Twelve s and d bosons between the U(5), O(6) and SU(3) limits: the lowest L = 2 level

In the interacting boson model of a nucleus, twelve bosons occupy one s and five d states. With n_d the number of d bosons, d̃_m = (−1)^m d_(−m) and T_k = [d† × d̃] coupled to rank k,
H = 95 n_d − Q·Q, Q = d†s + s†d̃ − 0.8 (√7/2) T₂,
in units of the quadrupole strength. Bound E, the lowest energy with angular momentum L = 2.

After allowing for any numerical error, bounds are rounded outwards (lower ones down, upper ones up), and gaps come from the printed numbers. In the pair matrices, diagonal elements are rounded down, and the others away from zero.

Q = 0.2 Q′ + 0.8 Q″ mixes generators of O(6) and SU(3), so Q·Q = 0.2 Q′·Q′ + 0.8 Q″·Q″ − 0.28 T₂·T₂. In the labels σ of O(6) and τ of O(5), Q′·Q′ = σ(σ + 4) − τ(τ + 3), while Q″·Q″ = C/2 − 3L(L + 1)/8 with the SU(3) Casimir C = λ² + μ² + λμ + 3λ + 3μ, and T₂·T₂ = [4n_d(n_d + 5) − 4τ(τ + 3) + L(L + 1)]/14. So at L = 2, H = f − 0.2 σ(σ + 4) − 0.4 C, with f = 95.4 n_d + 0.08 n_d² + 0.12 τ(τ + 3) + 1.92, and E is at least the sum of the parts' minima. This L allows τ = 1, 2, 4, 5, 7, … with n_d = τ, τ + 2, …, and f is least at n_d = 1, τ = 1. With σ ≤ 12 and C ≤ 24·27 (at λ = 24, μ = 0), E ≥ 97.88 − 38.4 − 259.2 ≥ −199.72. The first two parts both conserve τ, and together are tridiagonal in n_d, since σ(σ + 4) = 12·16 − P†P with P = d̃·d̃ − s². At τ = 1 the diagonal is (81.48, 268.12, 458.6, 652.92, 851.08, 1053.08) and the off-diagonal −0.2·(√1540, √2592, √2772, √2080, √900), with no eigenvalue below 81.15. Next, τ = 2 has none below 173.49, τ = 4 none below 360.65 and τ = 5 none below 455.46, nor do the remaining τ. So E ≥ 81.15 − 259.2 ≥ −178.05.

H is also a sum over 66 pairs, once one-body terms are shared among 11 partners. On the pair states (s², d²) of spin 0, (sd, d²) of spin 2 and d² of spin 4, the pair Hamiltonian, rounded so that its lowest eigenvalues can only fall, is [−0.9091, −4.4722; −4.4722, 14.6472], [5.989, 2.9934; 2.9934, 17.3672] and 16.2472, with lowest eigenvalues ≥ −2.1032, 5.2495 and 16.2472. So E ≥ 66·(−2.1032) ≥ −138.82. Fixing ⟨L·L⟩ = 6 gives −83.70. That optimum is no state, since its unrounded moments give ⟨|d†s − s†d̃|²⟩ ≈ −9.8 and ⟨T₃·T₃⟩ ≈ −1.5.

Squares of one-body operators can't be negative, so they can be subtracted from H first, as can any multiple of L·L − 6, which vanishes in this sector. The best choice, rounded, is O₁†·O₁ + 1.79 (L·L − 6), with O₁ = −0.3 d†s + 2.3 s†d̃ + 0.2 (√7/2) T₂. The pair matrices become [−0.8282, −1.3864; −1.3864, 33.2227], [−0.7328, 2.245; 2.245, 25.3727] and −0.8773, with lowest eigenvalues ≥ −0.8846, −0.9245 and −0.8773. So E ≥ 66·(−0.9245) ≥ −61.02. Unrounded, the bound is −58.12. Reoptimized, it falls to −73.56 without the squares of rank 2, while any other one kind can be left out to these digits.

The lowest L = 2 states of the three symmetry limits, and diagonalization (339 states), give upper bounds. The relaxations' moments are uncertified.
source | bound on E | ⟨n_d⟩ | ⟨n_d²⟩ | ⟨Q·Q⟩
U(5) vibrator | ≤ 15.89 | 1.00 | 1.00 | 79.12
O(6) γ-soft rotor | ≤ 291.56 | 5.23 | 30.62 | 205.37
SU(3) rotor | ≤ 448.89 | 7.70 | 62.08 | 282.20
diagonalization | ≤ 4.20 | 1.16 | 1.64 | 105.89
with squares (30 ms) | ≥ −58.12 | 0.23 | 1.71 | 80.13
pairs and L·L (30 ms) | ≥ −83.70 | 0.48 | 5.81 | 129.65
So −58.12 ≤ E ≤ 4.20, with the lower bound from the unrounded squares, which aren't printed. Relative to the quadrupole energy 105.89, the gaps are 193% for the separate Casimirs, 172% for the tridiagonal bound, 83% for pairs with ⟨L·L⟩ fixed and 59% with squares. Those last two fix only the mean of L·L, and mixing 1/100 of the true L = 24 level into the L = 0 one meets that at the energy (1/100)·1072.32 + (99/100)·(−68.71) ≈ −57.30, which no positivity condition could exclude.

Two lower bounds and the upper bound, for even L up to 8:
L | tridiagonal | with squares | E ≤
0 | −271.49 | −68.79 | −68.71
2 | −178.05 | −58.12 | 4.20
4 | −81.23 | −32.99 | 80.43
6 | 18.98 | 6.60 | 160.55
8 | 122.57 | 60.71 | 244.81
E(2) − E(0) lies between 10.59 and 72.99, and the ratio [E(4) − E(0)]/[E(2) − E(0)] between 0.48 and 14.09.